Five spins coupled to two boson modes

X and Z are Pauli matrices, a string is a product of them, and a₁ and a₂ annihilate bosons. Enclose the lowest eigenvalue E₀ of
  (a) H = Z₁Z₄ − Z₃Z₅ − X₁ − 3X₂ − 3X₃ − 3X₄ − X₅ + 4a₁†a₁ + (a₁ + a₁†)(Z₁ + Z₂ + Z₃ + Z₅) + a₂†a₂ + (a₂ + a₂†)(2Z₁ + Z₃ + Z₄ + Z₅)
  (b) H = Z₁Z₄ + Z₃Z₅ − 3X₁ − 4X₂ − 2X₃ − X₄ − 4X₅ + a₁†a₁ + (a₁ + a₁†)(Z₁ + 2Z₂ + Z₃ + Z₅) + 2a₂†a₂ + (a₂ + a₂†)(Z₁ + Z₃ + 2Z₄ + Z₅)
  (c) H = −2Z₁Z₄ + Z₃Z₅ − 3X₁ − 3X₂ − 3X₃ − 2X₄ − 2X₅ + a₁†a₁ + (a₁ + a₁†)(2Z₁ + Z₂ + 2Z₃ + Z₅) + a₂†a₂ + (a₂ + a₂†)(2Z₁ + Z₃ + Z₄ + Z₅)

Bounds are rounded outwards (lower ones down, upper ones up). Percentages come from the rounded numbers as printed.

(a) A mode of frequency ω that couples to a spin operator Q has ωa†a + (a + a†)Q = ω(a + Q/ω)†(a + Q/ω) − Q²/ω. The first term is nonnegative, and is dropped. Here Q²/ω is
  (Z₁ + Z₂ + Z₃ + Z₅)²/4 = 1 + (1/2)Z₁Z₂ + (1/2)Z₁Z₃ + (1/2)Z₁Z₅ + (1/2)Z₂Z₃ + (1/2)Z₂Z₅ + (1/2)Z₃Z₅, for a₁
  (2Z₁ + Z₃ + Z₄ + Z₅)²/1 = 7 + 4Z₁Z₃ + 4Z₁Z₄ + 4Z₁Z₅ + 2Z₃Z₄ + 2Z₃Z₅ + 2Z₄Z₅, for a₂
so H ≥ −8 + K, with K = −3Z₁Z₄ − (7/2)Z₃Z₅ − X₁ − 3X₂ − 3X₃ − 3X₄ − X₅ − (1/2)Z₁Z₂ − (9/2)Z₁Z₃ − (9/2)Z₁Z₅ − (1/2)Z₂Z₃ − (1/2)Z₂Z₅ − 2Z₃Z₄ − 2Z₄Z₅. On any set of mutually anticommuting strings P, Σ⟨P⟩² ≤ 1, because the operator Σ⟨P⟩P has the mean Σ⟨P⟩² and squares to that same number. These inequalities can be added with weights. The weighted sets
  1 × {X₂, Z₁Z₂}
  4 × {X₃, Z₁Z₃}
  1 × {X₂, Z₂Z₃}
  3 × {Z₁Z₄, X₄}
  2 × {X₄, Z₃Z₄}
  2 × {X₁, Z₁Z₅}
  2 × {X₅, Z₁Z₅}
  1 × {X₂, Z₂Z₅}
  3 × {Z₃Z₅, X₃}
  2 × {X₄, Z₄Z₅}
add up to 3⟨Z₁Z₄⟩² + 3⟨Z₃Z₅⟩² + 2⟨X₁⟩² + 3⟨X₂⟩² + 7⟨X₃⟩² + 7⟨X₄⟩² + 2⟨X₅⟩² + ⟨Z₁Z₂⟩² + 4⟨Z₁Z₃⟩² + 4⟨Z₁Z₅⟩² + ⟨Z₂Z₃⟩² + ⟨Z₂Z₅⟩² + 2⟨Z₃Z₄⟩² + 2⟨Z₄Z₅⟩² ≤ 21. By Cauchy–Schwarz, with each squared coupling divided by its coefficient in that sum,
  ⟨K⟩² ≤ 21·(9/3 + (49/4)/3 + 1/2 + 9/3 + 9/7 + 9/7 + 1/2 + (1/4)/1 + (81/4)/4 + (81/4)/4 + (1/4)/1 + (1/4)/1 + 4/2 + 4/2) = 4793/8,
so E₀ ≥ −32.4771.

For an upper bound, give the spins (⟨Z⟩, ⟨X⟩) = (1, 0), (0.6, 0.8), (0.96, 0.28), (0.96, 0.28), (1, 0), so that ⟨Q⟩ is 3.56 for a₁ and 4.92 for a₂. A coherent state with a = −⟨Q⟩/ω adds −⟨Q⟩²/ω, and ⟨H⟩ = 0.96 − 0.96 − 3·0.8 − 3·0.28 − 3·0.28 − 0.25·12.6736 − 24.2064 = −31.4548.

Hence −32.4771 ≤ E₀ ≤ −31.4548, a gap of 3.3% of the trial energy's depth below the mean over all spin states with no bosons (at 0).

(b) Here Q²/ω is
  (Z₁ + 2Z₂ + Z₃ + Z₅)²/1 = 7 + 4Z₁Z₂ + 2Z₁Z₃ + 2Z₁Z₅ + 4Z₂Z₃ + 4Z₂Z₅ + 2Z₃Z₅, for a₁
  (Z₁ + Z₃ + 2Z₄ + Z₅)²/2 = 7/2 + Z₁Z₃ + 2Z₁Z₄ + Z₁Z₅ + 2Z₃Z₄ + Z₃Z₅ + 2Z₄Z₅, for a₂
so H ≥ −21/2 + K, with K = −Z₁Z₄ − 2Z₃Z₅ − 3X₁ − 4X₂ − 2X₃ − X₄ − 4X₅ − 4Z₁Z₂ − 3Z₁Z₃ − 3Z₁Z₅ − 4Z₂Z₃ − 4Z₂Z₅ − 2Z₃Z₄ − 2Z₄Z₅. The weighted sets
  4 × {X₁, Z₁Z₂}
  1 × {X₁, Z₁Z₃}
  2 × {X₃, Z₁Z₃}
  4 × {X₂, Z₂Z₃}
  1 × {Z₁Z₄, X₄}
  2 × {X₃, Z₃Z₄}
  3 × {X₅, Z₁Z₅}
  3 × {X₂, Z₂Z₅}
  1 × {X₅, Z₂Z₅}
  2 × {Z₃Z₅, X₅}
  1 × {X₄, Z₄Z₅}
  1 × {X₅, Z₄Z₅}
add up to ⟨Z₁Z₄⟩² + 2⟨Z₃Z₅⟩² + 5⟨X₁⟩² + 7⟨X₂⟩² + 4⟨X₃⟩² + 2⟨X₄⟩² + 7⟨X₅⟩² + 4⟨Z₁Z₂⟩² + 3⟨Z₁Z₃⟩² + 3⟨Z₁Z₅⟩² + 4⟨Z₂Z₃⟩² + 4⟨Z₂Z₅⟩² + 2⟨Z₃Z₄⟩² + 2⟨Z₄Z₅⟩² ≤ 25. By Cauchy–Schwarz,
  ⟨K⟩² ≤ 25·(1 + 4/2 + 9/5 + 16/7 + 4/4 + 1/2 + 16/7 + 16/4 + 9/3 + 9/3 + 16/4 + 16/4 + 4/2 + 4/2) = 11505/14,
so E₀ ≥ −39.1669.

For an upper bound, give the spins (⟨Z⟩, ⟨X⟩) = (−0.96, 0.28), (−0.96, 0.28), (−0.96, 0.28), (−1, 0), (−0.96, 0.28), so that ⟨Q⟩ is −4.8 for a₁ and −4.88 for a₂. Then ⟨H⟩ = (−0.96)·(−1) + (−0.96)·(−0.96) − 3·0.28 − 4·0.28 − 2·0.28 − 4·0.28 − 23.04 − 0.5·23.8144 = −36.7056.

Hence −39.1669 ≤ E₀ ≤ −36.7056, a gap of 6.7% of the trial energy's depth below the mean over all spin states with no bosons (at 0).

(c) Here Q²/ω is
  (2Z₁ + Z₂ + 2Z₃ + Z₅)²/1 = 10 + 4Z₁Z₂ + 8Z₁Z₃ + 4Z₁Z₅ + 4Z₂Z₃ + 2Z₂Z₅ + 4Z₃Z₅, for a₁
  (2Z₁ + Z₃ + Z₄ + Z₅)²/1 = 7 + 4Z₁Z₃ + 4Z₁Z₄ + 4Z₁Z₅ + 2Z₃Z₄ + 2Z₃Z₅ + 2Z₄Z₅, for a₂
so H ≥ −17 + K, with K = −6Z₁Z₄ − 5Z₃Z₅ − 3X₁ − 3X₂ − 3X₃ − 2X₄ − 2X₅ − 4Z₁Z₂ − 12Z₁Z₃ − 8Z₁Z₅ − 4Z₂Z₃ − 2Z₂Z₅ − 2Z₃Z₄ − 2Z₄Z₅. The weighted sets
  4 × {X₂, Z₁Z₂}
  8 × {X₁, Z₁Z₃}
  4 × {X₃, Z₁Z₃}
  4 × {X₂, Z₂Z₃}
  1 × {Z₁Z₄, X₁}
  5 × {Z₁Z₄, X₄}
  2 × {X₃, Z₃Z₄}
  1 × {X₁, Z₁Z₅}
  7 × {X₅, Z₁Z₅}
  2 × {X₂, Z₂Z₅}
  5 × {Z₃Z₅, X₃}
  2 × {X₄, Z₄Z₅}
add up to 6⟨Z₁Z₄⟩² + 5⟨Z₃Z₅⟩² + 10⟨X₁⟩² + 10⟨X₂⟩² + 11⟨X₃⟩² + 7⟨X₄⟩² + 7⟨X₅⟩² + 4⟨Z₁Z₂⟩² + 12⟨Z₁Z₃⟩² + 8⟨Z₁Z₅⟩² + 4⟨Z₂Z₃⟩² + 2⟨Z₂Z₅⟩² + 2⟨Z₃Z₄⟩² + 2⟨Z₄Z₅⟩² ≤ 45. By Cauchy–Schwarz,
  ⟨K⟩² ≤ 45·(36/6 + 25/5 + 9/10 + 9/10 + 9/11 + 4/7 + 4/7 + 16/4 + 144/12 + 64/8 + 16/4 + 4/2 + 4/2 + 4/2) = 168957/77,
so E₀ ≥ −63.8428.

For an upper bound, give the spins (⟨Z⟩, ⟨X⟩) = (1, 0), (0.96, 0.28), (1, 0), (0.96, 0.28), (1, 0), so that ⟨Q⟩ is 5.96 for a₁ and 4.96 for a₂. Then ⟨H⟩ = −2·0.96 + 1 − 3·0.28 − 2·0.28 − 35.5216 − 24.6016 = −62.4432.

Hence −63.8428 ≤ E₀ ≤ −62.4432, a gap of 2.2% of the trial energy's depth below the mean over all spin states with no bosons (at 0).